Deep tunnelling of CD₃ in 2-methylcyclopent-2-en-1-one

The CD₃ group of 2-methylcyclopent-2-en-1-one (SMILES CC1=CCCC1=O) turns about its C–C bond. In cm⁻¹, on 2π-periodic functions,

H = −2.76 d²/dφ² + V, V = 331(1 − cos 3φ)/2 − 4(1 − cos 6φ)/2.

V was fitted to MP2/def2-TZVP energies along a relaxed scan, and F = 2.76 comes from the reduced moment of inertia; the rounded numbers define H.

The ground state, of energy E₀, has period 2π/3. The lowest level whose state gains a phase exp(2πi/3) over that angle lies higher by δ. Bound δ without subtracting two energies. All claims are about this model, not about experiment.

Bounds on E₀, δ and the integrals M and R are rounded outwards (lower ones down, upper ones up), but the tabulated q± and ψ± to the nearest. Ratios, percentages and bounds on δ come from the printed numbers.

Put θ = 3φ, let ψ be the ground state, and write M = ∫ψ² dθ and R = ∫ψ⁻² dθ over one period. Write the other state as fψ, with f(θ + 2π) = exp(2πi/3)f(θ). Then δ = min 24.84∫ψ²|f′|²/∫ψ²|f|². Over any period f changes by √3|f|, so by Cauchy–Schwarz 3|f|² ≤ R∫ψ²|f′|², and δ ≥ 74.52/(MR). Since 4·4 < 331, V rises all the way from θ = 0 to π, and ψ falls. Now try f = 1 + (exp(2πi/3) − 1)t, with t(θ) = R⁻¹∫₀^θ ψ⁻². It has |f|² = 1 − 3t(1 − t), and ψ²t ≤ θ/R up to π, so ∫ψ²|f|² ≥ M − 3π²/R and δ ≤ 74.52/(MR − 3π²).

A rough E₀ is enough. With c = cos θ, exp(1.66c) has local energy 93.0509 − 124.2656c + 72.4491c² ≥ 39.7, which is Barta's lower bound. The state cos^6(θ/2) has ⟨c⟩ = 6/7 and energy 24.84·6²/44 + 331/14 − 4·13/(7·8) ≈ 20.32 + 23.64 − 0.93. So 39.7 ≤ E₀ ≤ 43.1.

Start at the barrier top with ψ = 1, ψ′ = 0, and follow ψ″ = qψ, q = (V − E₀)/24.84, into the well. By Sturm's comparison a larger q makes ψ larger. On 6 steps of 30°, use q₊ = (max V − 39.7)/24.84 or q₋ = (min V − 43.1)/24.84, with values of ψ± at each step's end:

θ | V | q₋ | q₊ | ψ₋ | ψ₊
180° to 150° | 331.0 to 307.8 | 10.66 | 11.73 | 2.85 | 3.09
150° to 120° | 307.8 to 245.3 | 8.138 | 10.79 | 13.1 | 17.1
120° to 90° | 245.3 to 161.5 | 4.767 | 8.275 | 47.0 | 82.4
90° to 60° | 161.5 to 79.8 | 1.475 | 4.903 | 116 | 299
60° to 30° | 79.8 to 21.2 | −0.8827 | 1.612 | 186 | 751
30° to 0° | 21.2 to 0.0 | −1.735 | −0.7459 | held | 1240

The first entries are cosh(3.265π/6) and cosh(3.424π/6). ψ₋ is held constant from the step on which it would turn down, since the true ψ keeps rising. Integrating exactly, M ≤ 2∫ψ₊² ≤ 1420000 and R ≤ 2∫ψ₋⁻² ≤ 0.616, which already proves δ ≥ 8.51×10⁻⁵ cm⁻¹. The table refines the steps, and its starred rows use 42.832 ≤ E₀ ≤ 42.834, from 9 plane waves and a Schur complement.

steps | M | R | δ | upper/lower | time
6 | [69100, 1420000] | [0.584, 0.616] | [8.51×10⁻⁵, 0.00185] | 22 | 1 ms
20 | [213000, 580000] | [0.5863, 0.5947] | [0.000216, 0.000597] | 2.8 | 2 ms
100 | [301000, 418000] | [0.5875, 0.5920] | [0.000301, 0.000422] | 1.40 | 8 ms
500 | [323000, 391000] | [0.5878, 0.5916] | [0.000322, 0.000393] | 1.22 | 40 ms
2500 | [327000, 386000] | [0.5879, 0.5916] | [0.000326, 0.000388] | 1.19 | 200 ms
2500* | [331400, 333800] | [0.591187, 0.591224] | [0.0003776, 0.0003805] | 1.0077 | 200 ms
20000* | [332420, 332740] | [0.5912021, 0.5912087] | [0.00037881, 0.00037925] | 1.0012 | 1.3 s

At 2500 steps the rough E₀ accounts for 96% of ln(upper/lower). In the end E₀ is known to 0.002 cm⁻¹ and δ to 4.4×10⁻⁷, or 0.12% of itself; subtraction would need both levels to 9 digits (uncertified, it gives 0.00037899). Half a tunnelling period of the CD₃ group in 2-methylcyclopent-2-en-1-one is about 4.4×10⁻⁸ s. Mathieu's deep-well formula 149.04·√(2/π)·s^(3/4)·exp(−4√s), with s = 331/24.84 ≈ 13.3253 and the term −4(1 − cos 6φ)/2 ignored, gives 0.000378, or 0.998 times the lower bound.

Gaps and ratios use the printed bounds unless stated. Intermediate decimals and uncertified values are each rounded from full precision. The final bounds are the row with 20000 steps, and the worked staircase is the first row.